Density-matrix conditions for a tetrahedron in the Hubbard model

The four sites have one orbital each, and the six bonds are 1–2–3–4, 1–3, 1–4 and 2–4. The Hamiltonian is H = −t Σ hᵢⱼ + U Σ nᵢ↑nᵢ↓, where hᵢⱼ = Σσ (c†ᵢσ cⱼσ + h.c.) hops along a bond. Here t = 1 and U = 2, so energies are in units of t.

We bound E₀, the lowest energy of this finite lattice model with four electrons and any spin, by minimizing ⟨H⟩ under conditions that every two-electron density matrix obeys. The dual solutions are verified in interval arithmetic.

Bounds are rounded outwards (lower ones down, upper ones up, after a tiny safety margin that can shift even round values). Gaps, gains and their percentages come from the printed numbers, and those marked ≤ are rounded up.

The one-electron levels are −3 and 1 (three times), so four free electrons leave an open shell, with two in the three orbitals at 1. The best determinant found, which breaks spin symmetry with |n↑ − n↓| up to 0.66, gives E₀ ≤ −2.6610 and a numerical eigenvector of spin 0 over 36 determinants gives E₀ ≤ −2.8284, a correlation energy of 0.1674.

Averaged over spin rotations and the 24 permutations of the sites that preserve H, the one- and two-electron density matrices have 11 distinct entries, which fix ⟨H⟩ and are tied by ⟨Σnᵢ⟩ = 4 and ⟨c†c(Σnᵢ − 4)⟩ = 0. Condition D asks for ⟨A†A⟩ ≥ 0 for every combination A of products cc, which gives blocks of 10 singlet and 6 triplet pairs. Alone, it lets all 6 electron pairs take the ground state of two electrons with the one-body terms divided by 3. That energy is at least −1.6943 for a singlet and −0.6667 for a triplet, so E₀ ≥ 6×(−1.6943) = −10.1658. This puts 3.81 electrons in one orbital.

Q does the same for c†c†, and G for c†c less a constant, with 16 charge and 16 spin operators. T1 and T2 ask for ⟨A†A + AA†⟩ ≥ 0 with A made of ccc or of c†cc, in which three-electron terms cancel; T2 has 64 spin-½ and 24 spin-3/2 operators. Symmetry splits the blocks further.

conditions | largest block | seconds | E₀ ≥ | gap/correlation energy
DQ | 4 | 0.02 | −2.971 | 85%
DG | 4 | 0.03 | −2.9104 | 49%
DQG | 4 | 0.03 | −2.9015 | 44%
DQG + T1 | 5 | 0.03 | −2.8946 | 40%
DQG + T2 terms within a bond | 10 | 0.04 | −2.9015 | 44%
DQG + T1 + T2 | 16 | 0.06 | −2.8525 | 14%

The optima found violate the missing conditions by these lowest eigenvalues, for A with a unit vector of coefficients over distinct products of spin orbitals.

optimum | Q (singlet, triplet) | G (charge, spin) | T1 (spin ½, 3/2) | T2 (spin ½, 3/2)
D | −0.94, −0.94 | −0.23, −3.8 | −0.97, −0.97 | −3.8, −3.8
DQ | imposed | ≈ 0, −0.017 | −0.00025, ≥ 0 | −0.013, −0.046
DG | −0.010, ≥ 0 | imposed | −0.0022, ≥ 0 | −0.015, −0.020
DQG | imposed | imposed | −0.0025, ≥ 0 | −0.0094, −0.022
DQG + T1 | imposed | imposed | imposed | −0.0089, −0.021

A most violated T2 operator at the DQG optimum has 0%, 46% and 54% of its weight on one, two and three sites. Of the 0.0490 that T1 and T2 gain together, T1 alone brings 14% and T2 within bonds 0%. Taking one block out of DQG lowers its unrounded bound by 0.189 for D's singlets, 0.069 for G's spin block and 0.009 for Q's singlets, and by under 0.001 for D's triplets, Q's triplets or G's charge block. Some of the uncertified optimal moments compare with the symmetry-averaged trial state's as follows.

moment | DQ | DQG | all five | trial state
⟨n₁↑n₁↓⟩ | 0.093 | 0.102 | 0.111 | 0.113
⟨h₁₂⟩ | 0.618 | 0.620 | 0.624 | 0.622
⟨S₁·S₂⟩ | −0.159 | −0.167 | −0.175 | −0.193
natural occupation 1 | 1.928 | 1.930 | 1.936 | 1.934
natural occupation 2 | 0.691 | 0.690 | 0.688 | 0.689
natural occupation 3 | 0.691 | 0.690 | 0.688 | 0.689
natural occupation 4 | 0.691 | 0.690 | 0.688 | 0.689

As the electron number N varies, the first three rungs give these lower bounds. A dash marks a correlation energy that is too small to divide by.

N | best determinant | trial spin | E₀ ≤ | DQ | DG | DQG | last gap/correlation energy
2 | −5.49999 | 0 | −5.58257 | −5.58258 | −5.58258 | −5.58258 | ≤0.02%
3 | −4.070 | 1/2 | −4.177 | −4.472 | −4.259 | −4.259 | 77%
4 | −2.6610 | 0 | −2.8284 | −2.971 | −2.9104 | −2.9015 | 44%
5 | −0.999 | 3/2 | −0.999 | −1.001 | −1.109 | −1.001 | –
6 | 2.001 | mixed | 2.001 | 1.999 | 1.417 | 1.999 | –